A moment bootstrap for the Hubbard model with exchange on the Lieb lattice at n = 2/3

Spin-½ electrons move on an infinite two-dimensional lattice with sites A, B and C in each cell. Each cell's bonds, with the far end's cell offset in brackets, are A–B, A–C, B–A(1,0), C–A(0,1). Coordination numbers are 4 for A, and 2 for B and C.

  H = Σ_bonds [−t T_ij + J S_i·S_j] + Σ_sites U d_i,

with T_ij = Σ_σ (c†_iσ c_jσ + h.c.), n_i = n_i↑ + n_i↓, d_i = n_i↑ n_i↓ and S_i the spin at i. Here t = 1, J = −0.4 and U = 10. There are n = 2/3 electrons per site, or 2 per cell, and e is the ground-state energy per site. Which families of operators raise the lower bound on e most?

Bounds on e are rounded outwards (lower ones down, upper ones up). Gaps and percentages come from the rounded bounds.

For any operators O_a, the matrix ⟨O_a† O_b⟩ is positive semidefinite. The expectation values (moments) of a ground state averaged over the symmetries of H obey this. So the least energy of all symmetric moments that do, and that have the given density, is a lower bound, which a sum of squares certifies. Sites are named by position, so B10 is site B of cell (1,0). The equations of motion
  [c↑(A11), H] = −[c↑(B01) + c↑(C10) + c↑(B11) + c↑(C11)] + 10 n↓(A11) c↑(A11) − 0.2([S(B01) + S(C10) + S(B11) + S(C11)]·σ c(A11))↑,
  [c↑(B00), H] = −[c↑(A00) + c↑(A10)] + 10 n↓(B00) c↑(B00) − 0.2([S(A00) + S(A10)]·σ c(B00))↑
suggest which O to try, with σ the Pauli matrices.

Positive density matrices on single bonds, kept throughout, give e ≥ −1.1875. At that optimum the amplitudes g = ⟨c†_i↑ c_j↑⟩ around site A have Σg² = 4 × 0.2932² ≈ 0.344, above Pauli's limit ⟨n↑⟩(1 − ⟨n↑⟩) = 0.326 × 0.674 ≈ 0.220. Operators are taken from windows: those of radius 0 to 5, counted in bonds, around the site B00 hold 1, 3, 9, 15, 31 and 41 sites. Taking as O every c_i and c†_i in the largest window gives −1.0697. That optimum has Σg² = 4 × 0.2245² ≈ 0.202. The site is empty, spin up, spin down or doubly occupied with probabilities 0.388, 0.2985, 0.2985 and 0.015, for which Cauchy–Schwarz allows 0.2985(√0.388 + √0.015)² ≈ 0.166, so no state has these moments. Adding b_iσ = (2n_i,−σ − 1)c_iσ gives −0.9112. With windows of radius 0, 1, 2, 3 and 5 this bound is −1.1875, −1.1823, −0.9290, −0.9160 and −0.9112.

Upper bounds come from trial states. Uncorrelated sites, filled at random so as to minimize just the on-site terms, have energy 0. A Hartree–Fock state (local spins up to 0.37, a net spin of 0.33 per site) gives e ≤ −0.6820. Separate strips holding 15/16 of the bonds, in matrix-product states of bond dimension 50, give e ≤ −0.6589. A gap is the distance from a lower bound to −0.6820, relative to the energy 0.6820 gained over the uncorrelated sites.

Each round now tries every remaining family and keeps the best. One-site operators fill the window of radius 3, and the others that of radius 2, which has 8 bonds. Here a pair i, j is a bond; a triple i, j, k is any three connected sites; l is two bonds from i; ñ_i = n_i − 1. Adjoints and all spin components are included. The 4-site ρ is the density matrix of the sites B01 C10 A11 B11. A ground state also has ⟨[H, O]⟩ = 0, which is tried for number-conserving O of low degree whose equation needs no new moments. Trials above a size limit were skipped. Each entry is the rise of the rounded lower bound, in percent of the distance 0.2292 from −0.9112 to the upper bound, and 0 stands for anything under 0.05.
family | new moments at first | round 1 | round 2 | round 3 | round 4 | round 5
{n_i, n_i², S_i, c†_i c_j} | 154 | 13.7 | 0 | 0 | 0.3 | 0
{c_i c_i, c_i c_j} | 51 | 10.5 | 0 | 0 | 0 | 0
ñ_i c_j | 173 | 27.6 | 3.4 | 2.0 | kept | kept
S_i c_j | 194 | 41.1 | kept | kept | kept | kept
c†_i c_j c_j | 173 | 0.7 | 2.1 | 1.1 | 0.6 | not tried
c†_i c_j c_k | 1237 | 7.8 | not tried | not tried | not tried | not tried
c_i c_j c_k | 130 | 0 | 0 | 0 | 0 | 0
c†_i c_l | 78 | 0 | 0 | 0 | 0 | 0
S_i c_l | 352 | 0.6 | 8.9 | kept | kept | kept
S_i S_l | 55 | 0 | 0 | 0 | 0 | 0
4-site ρ | 464 | 18.3 | 3.8 | 1.8 | 0.9 | kept
⟨[H, O]⟩ = 0 | 0 | no equations | 0.2 | 0.3 | 0.1 | 0.1
Once S_i c_j is in, the gain from S_i c_l grows from 0.6% to 8.9%. Once S_i c_j is in, the gain from c†_i c_j c_j grows from 0.7% to 2.1%. Most of what ñ_i c_j offered in round 1 is also supplied by S_i c_j. Most of what 4-site ρ offered in round 1 is also supplied by S_i c_j.

In the ladder each row adds to those above it. The last columns are some uncertified means at one optimum. Sums and limits use their unrounded values.
added | moments | largest matrix | seconds for this solve alone | lower bound | gap | d_i on A | d_i on B and C | T_ij | S_i·S_j | Σg² | its Cauchy–Schwarz limit
bonds only | 14 | 4 | <0.1 | −1.1875 | 74% | 0.046 | 0.018 | 1.173 | −0.197 | 0.344 | 0.198
c_i | 58 | 41 | <0.1 | −1.0697 | 57% | 0.015 | 0.005 | 0.898 | −0.087 | 0.202 | 0.166
b_i | 164 | 82 | 0.4 | −0.9112 | 34% | 0.002 | 0.001 | 0.670 | 0.065 | 0.112 | 0.133
S_i c_j | 358 | 98 | 0.7 | −0.8171 | 20% | 0.017 | 0.005 | 0.694 | −0.033 | 0.121 | 0.169
S_i c_l | 807 | 124 | 2 | −0.7968 | 17% | 0.016 | 0.005 | 0.677 | −0.037 | 0.115 | 0.168
ñ_i c_j | 1070 | 140 | 4 | −0.7922 | 16% | 0.017 | 0.005 | 0.677 | −0.039 | 0.115 | 0.170
4-site ρ | 1478 | 140 | 6 | −0.7902 | 16% | 0.018 | 0.005 | 0.684 | −0.050 | 0.117 | 0.171
⟨[H, O]⟩ = 0 | 1478 | 140 | 10 | −0.7899 | 16% | 0.019 | 0.005 | 0.685 | −0.050 | 0.117 | 0.172

From the bound −0.7899 after round 5, leaving out c_i costs 0.0664; b_i costs 0.0656; S_i c_j costs 0.0321; S_i c_l costs 0.0114; ñ_i c_j costs 0.0023; 4-site ρ costs 0.0020; ⟨[H, O]⟩ = 0 costs 0.0003.

The gap 0.1079 of the best bound splits among the terms of H by the difference of their uncertified means:
term | coefficient per site | mean in the bound | in the best trial state | part of the gap
d_i on A | 10/3 | 0.0190 | 0.0000 | −0.063
d_i on B and C | 20/3 | 0.0050 | 0.0000 | −0.033
T_ij | −4/3 | 0.6847 | 0.4783 | 0.275
S_i·S_j | −8/15 | −0.0498 | 0.0833 | −0.071

Result: −0.7899 ≤ e ≤ −0.6820, a gap of 16%.